Building Bazley's bound for ¹A₁′, ³A₂″ and ³E′ in H₆⁴⁺ (triangular prism, R = 1.25 bohr)

Two electrons move in the continuum around fixed nuclei: a right triangular prism with every edge R has H(1), H(2) and H(3) at its base, and H(4), H(5) and H(6) above them in that order, where R = 1.25. In atomic units Ĥ = h₁ + h₂ + 1/r₁₂, with h = −∇²/2 − 1/r_H(1) − 1/r_H(2) − 1/r_H(3) − 1/r_H(4) − 1/r_H(5) − 1/r_H(6). Energies omit the nuclear repulsion, 9·1/1.25 + 6·1/1.768 ≈ 10.594. The point group is D3h, with H(1) at (0.72, 0, −0.63) and the others placed by symmetry. In each of the sectors ¹A₁′ (totally symmetric), ³A₂″ (transforming like z) and ³E′ (transforming like x), the levels are E₀ ≤ E₁ ≤ …, with each multiplet counted once. Which configurations carry the lower bound on E₀?

Bounds are rounded outwards (lower ones down, upper ones up). Gaps and percentages come from the printed numbers.

The states of h below −0.86 are counted by the eigenvalues above 1 of its Birman–Schwinger kernel. Expanding that in 1710 Sturmians, with a bound on the rest, shows that eigenvalue number 30 is at most 0.936, so there are only 29: 6×a₁′ + 4×a₂″ + 6×e′ + 3×e″ + a₂′. Gaussian orbitals |i⟩ approximate those, and 2×a₁′ + e″ + e′ more, marked °, allow for correlation. Bounds on their residuals prove h ≥ Σ eᵢ|i⟩⟨i| − 0.86(1 − P), where P projects on all 35. These are the main ones used below, with their radius about the centre of charge and their e:

orbital | √⟨r²⟩ | e
1a₁′ | 1.02 | −4.615
1a₂″ | 1.35 | −3.342
1e′ | 1.40 | −3.136
2a₁′ | 2.21 | −2.127
1e″ | 1.9 | −2.046
3a₁′ | 2.1 | −1.864
2e′ | 2.1 | −1.829
2a₂″ | 2.9 | −1.600
3e′ | 2.9 | −1.539
4a₁′ | 3.9 | −1.198
7a₁′° | 2.8 | −0.611

Without repulsion a configuration has its bare energy, the sum of its e. A state with an electron outside P is only known to lie above −4.615 − 0.86 = −5.475, a ceiling on every bound from these orbitals. Bazley's projection restores part of the repulsion: by Cauchy–Schwarz, 1/r₁₂ is at least the operator that is (Q r₁₂ Q)⁻¹ on a set Q of configurations and 0 elsewhere, so that replacement lowers every level. A bound is set either by an eigenvalue of the matrix inside Q or by something left outside. Q starts from the lowest configuration. Each later step adds the lowest one outside if that holds the bound down, and otherwise the one that gains most at that step. The first few give a certificate: with their bare energies D on a diagonal and a rounded matrix M ≥ Q r₁₂ Q, completing squares in D + M⁻¹ − x leaves as many negative ones as there are eigenvalues below x. That is done with the exact M⁻¹ and shown rounded, without terms under 0.0005, and rounding M and x can leave it a little below the table's row for the same configurations. The conclusions use each table's last row, and not these short certificates.

¹A₁′ has 8·9/2 (a₁′⊗a₁′) + 4·5/2 (a₂″⊗a₂″) + 7·8/2 (e′⊗e′) + 4·5/2 (e″⊗e″) + 1·2/2 (a₂′⊗a₂′) = 85 configurations. From above, 64 correlated Gaussians give −8.3427, which leaves 0.8873 to recover from bare (1a₁′)².

added to Q | its bare energy | bound set by | E₀ ≥ | recovered
(1a₁′)² | −4.615 − 4.615 = −9.230 | Q's matrix | −8.480 | 84.5%
1a₁′ 2a₁′ | −4.615 − 2.127 = −6.742 | Q's matrix | −8.455 | 87.3%
(1e′)² | −3.136 − 3.136 = −6.272 | Q's matrix | −8.436 | 89.5%
(1a₂″)² | −3.342 − 3.342 = −6.684 | Q's matrix | −8.422 | 91.1%
1a₁′ 7a₁′° | −4.615 − 0.611 = −5.226 | Q's matrix | −8.417 | 91.6%
1a₁′ 4a₁′ | −4.615 − 1.198 = −5.813 | Q's matrix | −8.407 | 92.8%
1e′ 3e′ | −3.136 − 1.539 = −4.675 | Q's matrix | −8.403 | 93.2%
all 85 |  | Q's matrix | −8.383 | 95.5%

For the first three, with x = −8.437:

rows of M | rows of M⁻¹, to four decimals | diagonal of D + M⁻¹ − x
1.334  −0.348  −0.291 | 0.8051  0.1137  0.1183 | 0.0121
−0.348  2.220  0.235 | 0.1137  0.4730  −0.0445 | 2.1680
−0.291  0.235  1.754 | 0.1183  −0.0445  0.5957 | 2.7607

The quadratic form is about 2.761(v₃ + 0.043v₁ − 0.016v₂)² + 2.167(v₂ + 0.053v₁)² + 0.0009v₁². Outside Q nothing is below (1a₂″)² at −6.684, so E₀ ≥ −8.437, against the table's −8.436.

³A₂″ has 8·4 (a₁′⊗a₂″) + 7·4 (e′⊗e″) = 60 configurations. From above, 64 correlated Gaussians give −7.3457, which leaves 0.6113 to recover from bare 1a₁′ 1a₂″.

added to Q | its bare energy | bound set by | E₀ ≥ | recovered
1a₁′ 1a₂″ | −4.615 − 3.342 = −7.957 | Q's matrix | −7.405 | 90.3%
1a₂″ 2a₁′ | −3.342 − 2.127 = −5.469 | Q's matrix | −7.392 | 92.4%
1e′ 1e″ | −3.136 − 2.046 = −5.182 | Q's matrix | −7.387 | 93.2%
1a₁′ 2a₂″ | −4.615 − 1.600 = −6.215 | Q's matrix | −7.382 | 94.1%
1a₂″ 3a₁′ | −3.342 − 1.864 = −5.206 | Q's matrix | −7.379 | 94.6%
1a₂″ 4a₁′ | −3.342 − 1.198 = −4.540 | Q's matrix | −7.376 | 95.0%
1a₂″ 7a₁′° | −3.342 − 0.611 = −3.953 | Q's matrix | −7.372 | 95.7%
all 60 |  | Q's matrix | −7.363 | 97.2%

For the first three, with x = −7.388:

rows of M | rows of M⁻¹, to four decimals | diagonal of D + M⁻¹ − x
1.811  −0.353  −0.232 | 0.5742  0.0782  0.0526 | 0.0052
−0.353  2.505  0.131 | 0.0782  0.4110  −0.0153 | 2.3300
−0.232  0.131  2.337 | 0.0526  −0.0153  0.4340 | 2.6400

The quadratic form is about 2.640(v₃ + 0.020v₁ − 0.006v₂)² + 2.330(v₂ + 0.034v₁)² + 0.0015v₁². Outside Q nothing is below 1a₁′ 2a₂″ at −6.215, so E₀ ≥ −7.388, against the table's −7.387.

³E′ has 8·7 (a₁′⊗e′) + 4·4 (a₂″⊗e″) + 7·6/2 (e′⊗e′) + 7·1 (e′⊗a₂′) + 4·3/2 (e″⊗e″) = 106 configurations. From above, 64 correlated Gaussians give −7.1383, which leaves 0.6127 to recover from bare 1a₁′ 1e′.

added to Q | its bare energy | bound set by | E₀ ≥ | recovered
1a₁′ 1e′ | −4.615 − 3.136 = −7.751 | Q's matrix | −7.199 | 90.1%
1e′ 2a₁′ | −3.136 − 2.127 = −5.263 | Q's matrix | −7.188 | 91.9%
1a₁′ 3e′ | −4.615 − 1.539 = −6.154 | Q's matrix | −7.182 | 92.9%
1e′ 2e′ | −3.136 − 1.829 = −4.965 | Q's matrix | −7.178 | 93.5%
1a₂″ 1e″ | −3.342 − 2.046 = −5.388 | Q's matrix | −7.174 | 94.2%
1e′ 4a₁′ | −3.136 − 1.198 = −4.334 | Q's matrix | −7.172 | 94.5%
1e′ 7a₁′° | −3.136 − 0.611 = −3.747 | Q's matrix | −7.168 | 95.2%
all 106 |  | Q's matrix | −7.156 | 97.1%

For the first three, with x = −7.183:

rows of M | rows of M⁻¹, to four decimals | diagonal of D + M⁻¹ − x
1.810  −0.325  −0.293 | 0.5736  0.0702  0.0528 | 0.0056
−0.325  2.515  0.188 | 0.0702  0.4081  −0.0191 | 2.3281
−0.293  0.188  2.935 | 0.0528  −0.0191  0.3472 | 1.3762

The quadratic form is about 2.328(v₂ + 0.030v₁ − 0.008v₃)² + 1.376(v₃ + 0.039v₁)² + 0.0014v₁². Outside Q nothing is below 1a₁′ 2e′ at −6.444, so E₀ ≥ −7.183, against the table's −7.182.

Taking out of the full Q every configuration with an orbital of one symmetry lowers the bounds by:

orbitals | ¹A₁′ | ³A₂″ | ³E′
a₁′ | 0.847 (to bare (1a₁′)²) | 0.594 (to bare 1a₁′ 1a₂″) | 0.595 (to bare 1a₁′ 1e′)
e′ | 0.030 | 0.008 | 0.595 (to bare 1a₁′ 1e′)
a₂″ | 0.020 | 0.594 (to bare 1a₁′ 1a₂″) | 0.006
e″ | 0.004 | 0.008 | 0.006
a₂′ | under 0.001 | unused | under 0.001

The full bounds took 45 s. In the vector that attains each (uncertified), the slack comes from the projected repulsion and from replacing h by e. Those two parts reach from the unrounded bound up to that vector's own true energy, and so need not add up to the gap to the Gaussians' upper bound. That gap is also given relative to the ionization energy (the ion's ground energy, from a separate trial function, less this level's upper bound: −4.614 + 8.342 = 3.728 for ¹A₁′, −4.614 + 7.345 = 2.731 for ³A₂″, −4.614 + 7.138 = 2.524 for ³E′).

sector | leading weights | true − projected repulsion | ⟨h₁ + h₂⟩ − bare | gap
¹A₁′ | (1a₁′)² 0.987, 1a₁′ 2a₁′ 0.0053, (1e′)² 0.0030 | 0.8584 − 0.8104 = 0.0480 | 0.0023 | 0.0403 (1.1%)
³A₂″ | 1a₁′ 1a₂″ 0.995, 1a₂″ 2a₁′ 0.0016, 1a₁′ 2a₂″ 0.0015 | 0.6001 − 0.5831 = 0.0170 | 0.0023 | 0.0173 (0.63%)
³E′ | 1a₁′ 1e′ 0.994, 1a₁′ 3e′ 0.0021, 1e′ 2a₁′ 0.0013 | 0.6010 − 0.5828 = 0.0182 | 0.0024 | 0.0177 (0.70%)